Glauber dynamics of the Ising model with mixed couplings on the square–octagon lattice

Every site of the square–octagon lattice (each site has 2 square bonds and 1 linking bond) has a spin + or −. A configuration's weight has a factor 4 per square bond with equal spins and 4/5 per linking bond with equal spins. At rate 1 each site is redrawn given the rest. Bound the generator's least nonzero decay rate Δ, for all large periodic systems whose sides are multiples of 6 cells.

All bounds and ranges are rounded outwards (lower limits down, upper ones up). The percentage width comes from the printed bounds.

Dobrushin's bound. A one-site difference between two coupled copies heals at rate 1. It spreads to a neighbour no faster than its influence, the total variation by which it changes that neighbour's law. So Δ ≥ 1 − Σ influence. Throughout, outside neighbours are treated as independent, even if shared or adjacent, which only adds cases. A site's law, as one neighbour (the partner) changes, with one row for each value of its odds:
other neighbours | odds +:− without the partner | P(+) if the partner is +, − | influence
square bond:
square +, linking + | 16:5 | 64/69, 4/9 | 100/207
square +, linking − | 5:1 | 20/21, 5/9 | 25/63
square −, linking + | 1:5 | 4/9, 1/21 | 25/63
square −, linking − | 5:16 | 5/9, 5/69 | 100/207
linking bond:
square ++ | 16:1 | 64/69, 20/21 | 4/161
square +− | 1:1 | 4/9, 5/9 | 1/9
square −− | 1:16 | 1/21, 5/69 | 4/161
Here 1 − (2·100/207 + 1·1/9) is about −0.077, so it fails.

Pairs. Minus the generator is a sum H of projectors hₓ = 1 − (conditional average over site x), which commute unless adjacent, so H² ≥ H + Σ{h,h′} over bonds. Also {h,h′} ≥ −c(h + h′), with c the two sites' maximal correlation given the rest. The largest distinct values:
bond | their odds without each other | joint weights | c²
square | 16:5, 16:5 | [[256,20], [20,25]] | 6000²/(276·45·276·45) = 10000/42849
linking | 1:1, 1:1 | [[4,5], [5,4]] | 9²/(9·9·9·9) = 1/81
So the largest c on each bond equals the largest influence, and this gains nothing on Dobrushin.

The coefficient of h may depend on the other sites, which h leaves alone. An exact check shows {h,h′} + ah + a′h′ ≥ 0 with these a, listed by the site's odds without its partner, for partner +, −:
square bond: 16:5 → 0.484, 0.484; 5:1 → 0.444, 0.393; 5:16 → 0.484, 0.484; 1:5 → 0.393, 0.444
linking bond: 16:1 → 0.021, 0.101; 1:1 → 0.112, 0.112; 1:16 → 0.101, 0.021
Over its bonds, a site's a add up to 2·0.484 + 0.021 = 0.989 amid square ++, linking +; 0.484 + 0.393 + 0.112 = 0.989 amid square +−, linking +; 2·0.444 + 0.101 = 0.989 amid square ++, linking −; 0.393 + 0.484 + 0.112 = 0.989 amid square +−, linking −; 2·0.444 + 0.101 = 0.989 amid square −−, linking +; 2·0.484 + 0.021 = 0.989 amid square −−, linking −. The largest possible sum is 0.989, so Δ ≥ 0.011.

Clusters. A semidefinite program shares the products in H² among the bonds and the connected sets of k sites, so that each set's Σb{h,h′} + Σah is ≥ 0 for every boundary. Then Δ ≥ 1 − Σa, summed over the sets that contain a site.
k | shapes | boundary cases | Δ ≥ (each a constant) | Δ ≥ (each a depends on the neighbours) | unknowns in the latter | seconds
2 | 2 | 16 | fails (≈ −0.077) | 0.0129 | 14 | 0.01
3 | 2 | 60 | fails (≈ −0.013) | 0.0341 | 55 | 0.07
4 | 5 | 157 | 0.0365 | 0.0680 | 120 | 1
5 | 6 | 452 | 0.0530 | 0.0716 | 254 | 19
Without the positive products of non-neighbours, k = 5 gives 0.0599.

Upper bound. Δ ≤ ⟨H²⟩/⟨H⟩ for any test function. Take Σεₓuₓ, with u = 1, −1 on +, − and ε changing sign across linking bonds only. With dₓ = hₓuₓ, the ratio is 1 + 2Σ_bonds Re(ε*ε′)⟨dd′⟩/Σ_sites |ε|²⟨d²⟩. Each average lies between its extremes over all boundary conditions of a surrounding patch:
patch | ⟨d²⟩ | ⟨dd′⟩ square | ⟨dd′⟩ linking | Δ ≤
6 sites (0.02 s) | 0.343 to 0.368 | −0.164 to −0.148 | 0.0119 to 0.0465 | 0.164
10 sites (0.02 s) | 0.352 to 0.364 | −0.163 to −0.15 | 0.014 to 0.0148 | 0.138
14 sites (0.03 s) | 0.353 to 0.363 | −0.159 to −0.155 | 0.0141 to 0.0148 | 0.108
20 sites (0.8 s) | 0.356 to 0.361 | −0.159 to −0.155 | 0.0142 to 0.0148 | 0.102
Per cell, the last is 1 + (−8·0.155 − 4·0.0142)/(4·0.361). So 0.0716 ≤ Δ ≤ 0.102, a width of 30% of the upper bound.